Uncertainty principles compared for a quartic-plus-octic potential in three dimensions

(a) A particle in three dimensions has H = −∇² + V with V = r⁸ + r⁴/2 (ħ²/2m = 1). E₀ is its lowest energy with angular momentum ℓ = 1. Find which inequalities for the kinetic energy T bound E₀, and how well.
(b) As in (a), with V = 2r⁸ + r⁴/2.

Bounds are rounded outwards (lower ones down, upper ones up). Gaps and percentages come from the rounded numbers as printed.

(a) Writing ψ = rYf(r), with Y a spherical harmonic, makes f a radial function in 5 dimensions, with ∇²f = f″ + 4f′/r and weight r⁴.

The radial field r^q has divergence (q + 4)r^(q − 1), so Cauchy–Schwarz gives 4T⟨r^(2q)⟩ ≥ (q + 4)²⟨r^(q − 1)⟩². The power means ⟨r^k⟩^(1/k) grow with k.

Hardy, q = −1. T ≥ (9/4)⟨1/r²⟩, so H ≥ U = r⁸ + r⁴/2 + 9/(4r²), and
  r²(U − 17/5) = r¹⁰ + r⁶/2 − 17r²/5 + 9/4 = (r² − 4/5)²(r⁶ + 8r⁴/5 + 121r²/50 + 9099/3625) + (49/145)(r² − 69/50)² ≥ 0
gives E₀ ≥ 17/5 = 3.4.

Coulomb, q = 0. With s = 1/⟨1/r⟩, T ≥ 4/s², while ⟨r⁸⟩ ≥ s⁸ and ⟨r⁴⟩ ≥ s⁴. So ⟨H⟩ ≥ F = s⁸ + s⁴/2 + 4/s², and
  s²(F − 27/5) = s¹⁰ + s⁶/2 − 27s²/5 + 4 = s²(s² − 1)²(s⁴ + 2s² + 7/2) + 5(s² − 89/100)² + 79/2000 ≥ 0
gives E₀ ≥ 27/5 = 5.4.

Heisenberg, q = 1. With s = √⟨r²⟩, T ≥ 25/(4s²), while ⟨r⁸⟩ ≥ s⁸ and ⟨r⁴⟩ ≥ s⁴. So ⟨H⟩ ≥ F = s⁸ + s⁴/2 + 25/(4s²), and
  s²(F − 23/3) = s¹⁰ + s⁶/2 − 23s²/3 + 25/4 = s²(s² − 1)²(s⁴ + 2s² + 7/2) + 5(s² − 67/60)² + 11/720 ≥ 0
gives E₀ ≥ 23/3 > 7.66.

Upper bound. The mean energy of any trial state is at least E₀. The state f = e^(−ar²/2) has ⟨rⁿ⁺²⟩/⟨rⁿ⟩ = (n + 5)/(2a), and kinetic energy 5a/2. So ⟨H⟩ = 5a/2 + 3465/(16a⁴) + 35/(8a²), which has a minimum near a = 3.29, and a = 3 gives E₀ ≤ 15/2 + 385/144 + 35/72 = 1535/144 < 10.66.

A more flexible state does better. Take f = (1 + 3r²)φ with φ = e^(−9r²/4), so that f′/φ = 3r/2 − 27r³/2. Averaging over the normalized φ², ⟨rⁿ⁺²⟩/⟨rⁿ⟩ = (n + 5)/9, so ⟨r²⟩ = 5/9, ⟨r⁴⟩ = 35/81, ⟨r⁶⟩ = 35/81, ⟨r⁸⟩ = 385/729, ⟨r¹⁰⟩ = 5005/6561 and ⟨r¹²⟩ = 25025/19683. Then
  norm = ⟨9r⁴ + 6r² + 1⟩ = 35/9 + 10/3 + 1 = 74/9
  kinetic = ⟨729r⁶/4 − 81r⁴/2 + 9r²/4⟩ = 315/4 − 35/2 + 5/4 = 125/2
  potential = ⟨9r¹² + 6r¹⁰ + 11r⁸/2 + 3r⁶ + r⁴/2⟩ = 25025/2187 + 10010/2187 + 4235/1458 + 35/27 + 35/162 = 44695/2187
and E₀ ≤ (125/2 + 44695/2187)/(74/9) < 10.09.

So 7.66 ≤ E₀ ≤ 10.09, a gap of 24% of the height above the bottom of the well. Numerically (uncertified) E₀ ≈ 9.925. On the same scale the lower bounds 3.40, 5.40 and 7.66 miss it by 66%, 46% and 23%, and the upper bounds 10.66 and 10.09 by 7.4% and 1.7%.

(b) Hardy, q = −1. T ≥ (9/4)⟨1/r²⟩, so H ≥ U = 2r⁸ + r⁴/2 + 9/(4r²), and
  r²(U − 31/8) = 2r¹⁰ + r⁶/2 − 31r²/8 + 9/4 = (r² − 3/4)²(2r⁶ + 80r⁴/27 + 34r²/9 + 4) + r⁸/27 + r⁶/24 ≥ 0
gives E₀ ≥ 31/8 > 3.87.

Coulomb, q = 0. With s = 1/⟨1/r⟩, T ≥ 4/s², while ⟨r⁸⟩ ≥ s⁸ and ⟨r⁴⟩ ≥ s⁴. So ⟨H⟩ ≥ F = 2s⁸ + s⁴/2 + 4/s², and
  s²(F − 6) = 2s¹⁰ + s⁶/2 − 6s² + 4 = (s² − 5/6)²(2s⁶ + 10s⁴/3 + 14s²/3 + 5879/1086) + (242/4887)(s² − 97/44)² ≥ 0
gives E₀ ≥ 6.

Heisenberg, q = 1. With s = √⟨r²⟩, T ≥ 25/(4s²), while ⟨r⁸⟩ ≥ s⁸ and ⟨r⁴⟩ ≥ s⁴. So ⟨H⟩ ≥ F = 2s⁸ + s⁴/2 + 25/(4s²), and
  s²(F − 17/2) = 2s¹⁰ + s⁶/2 − 17s²/2 + 25/4 = s²(s² − 1)²(2s⁴ + 4s² + 13/2) + 9(s² − 5/6)² ≥ 0
gives E₀ ≥ 17/2 = 8.5.

Upper bound. The state f = e^(−ar²/2) has ⟨rⁿ⁺²⟩/⟨rⁿ⟩ = (n + 5)/(2a), and kinetic energy 5a/2. So ⟨H⟩ = 5a/2 + 3465/(8a⁴) + 35/(8a²), which has a minimum near a = 3.75, and a = 4 gives E₀ ≤ 10 + 3465/2048 + 35/128 = 24505/2048 < 11.97.

A more flexible state does better. Take f = (1 + 2r²)φ with φ = e^(−5r²/2), so that f′/φ = −10r³ − r. Averaging over the normalized φ², ⟨rⁿ⁺²⟩/⟨rⁿ⟩ = (n + 5)/10, so ⟨r²⟩ = 1/2, ⟨r⁴⟩ = 7/20, ⟨r⁶⟩ = 63/200, ⟨r⁸⟩ = 693/2000, ⟨r¹⁰⟩ = 9009/20000 and ⟨r¹²⟩ = 27027/40000. Then
  norm = ⟨4r⁴ + 4r² + 1⟩ = 7/5 + 2 + 1 = 22/5
  kinetic = ⟨100r⁶ + 20r⁴ + r²⟩ = 63/2 + 7 + 1/2 = 39
  potential = ⟨8r¹² + 8r¹⁰ + 4r⁸ + 2r⁶ + r⁴/2⟩ = 27027/5000 + 9009/2500 + 693/500 + 63/100 + 7/40 = 56/5
and E₀ ≤ (39 + 56/5)/(22/5) = 251/22 < 11.41.

So 8.50 ≤ E₀ ≤ 11.41, a gap of 26% of the height above the bottom of the well. Numerically (uncertified) E₀ ≈ 11.223. On the same scale the lower bounds 3.87, 6.00 and 8.50 miss it by 66%, 47% and 24%, and the upper bounds 11.97 and 11.41 by 6.7% and 1.7%.